The spin of seven strongly repelling electrons on an eight-dot piece of the triangular lattice

The dots, with one orbital each, lie on a triangular grid:

 1   2       3
   4   5   6   7
     8

The 11 nearest-neighbour bonds are 1–2, 4–5–6–7, 1–4, 2–4, 2–5, 3–6, 3–7, 4–8 and 5–8. The Hamiltonian is H = −t Σ hᵢⱼ + U Σ nᵢ↑nᵢ↓, where hᵢⱼ = Σσ (c†ᵢσ cⱼσ + h.c.) hops along a bond. Here t = 1, so energies are in units of t.

This finite Hubbard model holds seven electrons, and E(S) is its lowest energy with total spin S. Which spin does the ground state have at large U, and from which U on can that be proved?

Each U that suffices for the proof is rounded up, as are bounds marked ≤. Ratios come from the printed numbers.

The one-electron levels are −3.05370, −2.02234, −0.64142, 0.25863, 1 (twice), 1.47936 and 1.97946. The fully polarized state fills the lowest seven, for an energy of −1.9795 at any U. There is one hole, and the product of the matrix elements −t is negative around the loop through dots 1, 2 and 4, so Nagaoka's sign condition fails. Let T be the hopping, P project on states with no doubly occupied dot, and Q = 1 − P. At U = ∞ only PTP is left.

S | multiplets in P | in Q | lowest of T | lowest of PTP
1/2 | 112 | 2240 | −11.1763 | −2.74126
3/2 | 112 | 1232 | −9.5349 | −2.69504
5/2 | 48 | 168 | −6.5125 | −2.60943
7/2 | 8 | 0 | −1.9795 | −1.97946

The doublet wins at U = ∞, and since that state feels no repulsion, its energy E* ≈ −2.74126 is an upper bound at every U. For another spin, let γ be the height of PTP above E*, and κ the depth of T below E*, so that Q(H − E*)Q ≥ U − κ. With B = QTP, the Schur complement shows that this spin lies above E* once U > κ + ‖B(PTP − E*)⁻¹B†‖, and more crudely once U > κ + ‖B‖²/γ. For S = 3/2 the crude value is about 6.7936 + 20.63/0.04622. Keeping all of QHQ gives the exact U at which the spin passes E*. Each value is rounded up and verified (1.6 s in all), and covers every larger U. S = 7/2 has no states in Q, and stays above E*.

S | κ | γ | ‖B‖² | U that suffices: crude | with the resolvent | with all of QHQ
3/2 | 6.7936 | 0.04622 | 20.63 | 454 | 353 | 345
5/2 | 3.7712 | 0.13183 | 13.77 | 109 | 105 | 99

So the ground state is a doublet for every U ≥ 345. The crude test asks for 1.32 times that, and the resolvent for 1.02 times. The doublet's own energy is lower at finite U, and an upper bound found at one U holds for all smaller U. Using it in place of E* extends the proof a step at a time.

from U | E(1/2) ≤ | first other spin to reach it | proved down to U
345 | −2.8049 | 3/2 | 148
148 | −2.8895 | 3/2 | 89.2
89.2 | −2.9867 | 3/2 | 61.3
61.3 | −3.0975 | 3/2 | 45.1
45.1 | −3.2238 | 3/2 | 34.5
34.5 | −3.3691 | 3/2 | 27.1
27.1 | −3.5357 | 3/2 | 21.7
21.7 | −3.7256 | 3/2 | 17.6

Together these prove S = 1/2 for all U ≥ 17.6, where we stop. Uncertified values of E(S) − E*, for the spins that depend on U, are:

U | S = 1/2 | S = 3/2 | S = 5/2
10 | −2.014 | −1.683 | −1.000
20 | −1.064 | −0.862 | −0.485
50 | −0.436 | −0.315 | −0.126
100 | −0.219 | −0.125 | 0.001
200 | −0.110 | −0.033 | 0.066
500 | −0.044 | 0.014 | 0.106
1000 | −0.022 | 0.030 | 0.119

Other electron numbers N < 8 go the same way.

N | E* | other S | κ | γ | ‖B‖² | U with the resolvent | with all of QHQ
2 | −5.1557 (S = 0) | 1 | −0.0797 | 0.0797 | 0.00 | 0 | 0
3 | −6.4718 (S = 1/2) | 3/2 | −0.7543 | 0.7543 | 0.00 | 0 | 0
4 | −6.5505 (S = 0) | 1 | 2.2207 | 0.3585 | 14.23 | 35.7 | 30.3
4 | the same | 2 | −1.0917 | 1.0917 | 0.00 | 0 | 0
5 | −6.1092 (S = 1/2) | 3/2 | 2.4033 | 0.7964 | 14.18 | 18 | 12.9
5 | the same | 5/2 | −1.6504 | 1.6504 | 0.00 | 0 | 0
6 | −4.7969 (S = 0) | 1 | 5.7380 | 0.1072 | 22.16 | 202 | 195
6 | the same | 2 | 2.7156 | 0.5131 | 14.13 | 27 | 21.8
6 | the same | 3 | −1.3381 | 1.3381 | 0.00 | 0 | 0